Quantum bond vibrations in a C₁₆H₁₄²⁻ skeleton with one five-membered ring and one seven-membered ring

In a Su–Schrieffer–Heeger model without Coulomb terms, 18 π electrons in all, each of spin ½, move on 16 carbon atoms, bonded along 1–2–3–4–5–6–7–8–9–10–11–12–13–14–15–16–7, 10–14. The one-electron matrix h has −t on each of the 17 bonds, and each t is the coordinate of its own untruncated oscillator, with the potential (t − 1)²/κ and the quantum ω. In units of an unstrained bond's hopping, κ = 1 and ω = 0.1. Enclose the ground energy E, counted from the free oscillators' zero-point energy.

Bounds are rounded outwards (lower ones down, upper ones up), and both terms of a bond's energy are rounded so as to lower it. The tables' gaps come from the printed numbers.

At t = 1, det(x + h) = (x⁴ + x³ − 3x² − x + 1)(x¹² − x¹¹ − 13x¹⁰ + 11x⁹ + 63x⁸ − 44x⁷ − 140x⁶ + 78x⁵ + 140x⁴ − 58x³ − 52x² + 12x + 4). The occupied Hückel levels are −2.337, −1.970, −1.711, −1.356, −1.237, −0.921, −0.477, −0.427, 0.208, which before rounding give −20.457. A Lewis structure that doubles 1–2, 3–4, 5–6, 7–16, 8–9, 10–11, 12–13, at t = 2, gives E ≤ −7·3 = −21.

At any geometry the electrons' energy is at least −tr|X| + 2μ, with X = h − μ, and tr|X| ≤ tr(A + XA⁻¹X)/2 for every matrix A > 0. That is quadratic in the t's, so H lies above a set of softened harmonic oscillators. For μ = 0 and a diagonal A, each atom adds −A/2. A bond gains −ct², with c the mean of 1/A on its two atoms, and its ground energy is −c/(1 − κc) + (ω/2)(√(1 − κc) − 1).
A = 2.5, as in McClelland's bound, gives E ≥ −16·1.25 − 17(0.6667 + 0.0113) = −31.526. Better, take A = 1.9 on the one atom with one bond, 2.4 on the twelve atoms with two bonds and 2.8 on the three atoms with three bonds:
one bond of type 1–2: c = 215/456, 1 − κc = 241/456, energy −0.8922 − 0.0137
eight bonds of type 2–2: c = 5/12, 1 − κc = 7/12, energy −0.7143 − 0.0119
seven bonds of type 2–3: c = 65/168, 1 − κc = 103/168, energy −0.6311 − 0.0109
one bond of type 3–3: c = 5/14, 1 − κc = 9/14, energy −0.5556 − 0.01
So E ≥ −(1·1.9 + 12·2.4 + 3·2.8)/2 − 1·0.9059 − 8·0.7262 − 7·0.642 − 1·0.5656 = −31.3251.

From above, relaxing the bonds to t = 1 + κp, with p the bond order, moves the levels to −3.65, −3.14, −2.76, −2.24, −2.07, −1.45, −0.88, −0.77, 0.20, at an elastic cost of 6.575. From the unrounded levels, that determinant gives E ≤ −26.933, and mixing in states with one phonon and one electron–hole pair gives E ≤ −27.007 (30 ms). The unrounded levels' HOMO–LUMO gap goes from 0.471 to 1.014. The tables give upper minus lower bound relative to the upper bound's gain over Hückel, here 6.550. The choice A = |X|, with μ at the Fermi level, makes the inequality exact at one geometry. At the relaxed one its diagonal is 1.74, 2.31, 2.03, 2.19, 2.08, 2.12, 2.37, 2.15, 2.10, 2.46, 2.21, 2.24, 2.21, 2.46, 2.10, 2.15. The first two rows are worked above, and the last bound is a separate certificate with a full matrix A.
A | E ≥ | gap
a number | −31.526 | 69%
by number of bonds | −31.3251 | 66%
|X| with every t ≈ 1.60 | no bound: the oscillators are unstable | undefined
|X| at the relaxed geometry | no bound: the oscillators are unstable | undefined
optimized (70 ms) | −27.308 | 4.6%

The optimized A leaves frequencies of 0.27 to 0.78 times ω. Against the determinant it loses 0.375, 5.5% of that in the potential's minimum and 94.5% in zero-point energy, while the phonon admixture gains 0.074. Uncertified:
bonds | Hückel p | relaxed t | mean t in the lower bound
1–2 | 0.79 | 1.87 | 1.85
2–3 | 0.57 | 1.47 | 1.47
3–4 | 0.62 | 1.69 | 1.67
4–5 | 0.66 | 1.63 | 1.60
5–6 | 0.57 | 1.56 | 1.59
6–7 | 0.64 | 1.70 | 1.64
7–8, 7–16 | 0.46 | 1.38 | 1.41
8–9, 15–16 | 0.79 | 1.86 | 1.82
9–10, 14–15 | 0.44 | 1.34 | 1.36
10–11, 13–14 | 0.61 | 1.63 | 1.62
10–14 | 0.51 | 1.55 | 1.53
11–12, 12–13 | 0.64 | 1.64 | 1.64

one change | range of relaxed t | E ≥, relaxed A | E ≥, optimized A | E ≤ | gap
ω = 0.03 | as above | unstable | −27.052 | −26.956 | 1.5%
ω = 0.3 | as above | unstable | −27.971 | −27.133 | 13%
ω = 0.5 | as above | unstable | −28.577 | −27.238 | 20%
ω = 1 | as above | unstable | −29.947 | −27.446 | 36%
κ = 0.1 | 1.04 to 1.08 | −21.148 | −21.147 | −21.107 | 6.2%
κ = 0.2 | 1.08 to 1.16 | −21.837 | −21.835 | −21.758 | 5.9%
κ = 0.3 | 1.12 to 1.24 | −22.524 | −22.520 | −22.409 | 5.7%
κ = 1.2 | 1.39 to 2.06 | unstable | −28.684 | −28.333 | 4.5%
κ = 1.5 | 1.45 to 2.35 | unstable | −30.767 | −30.333 | 4.4%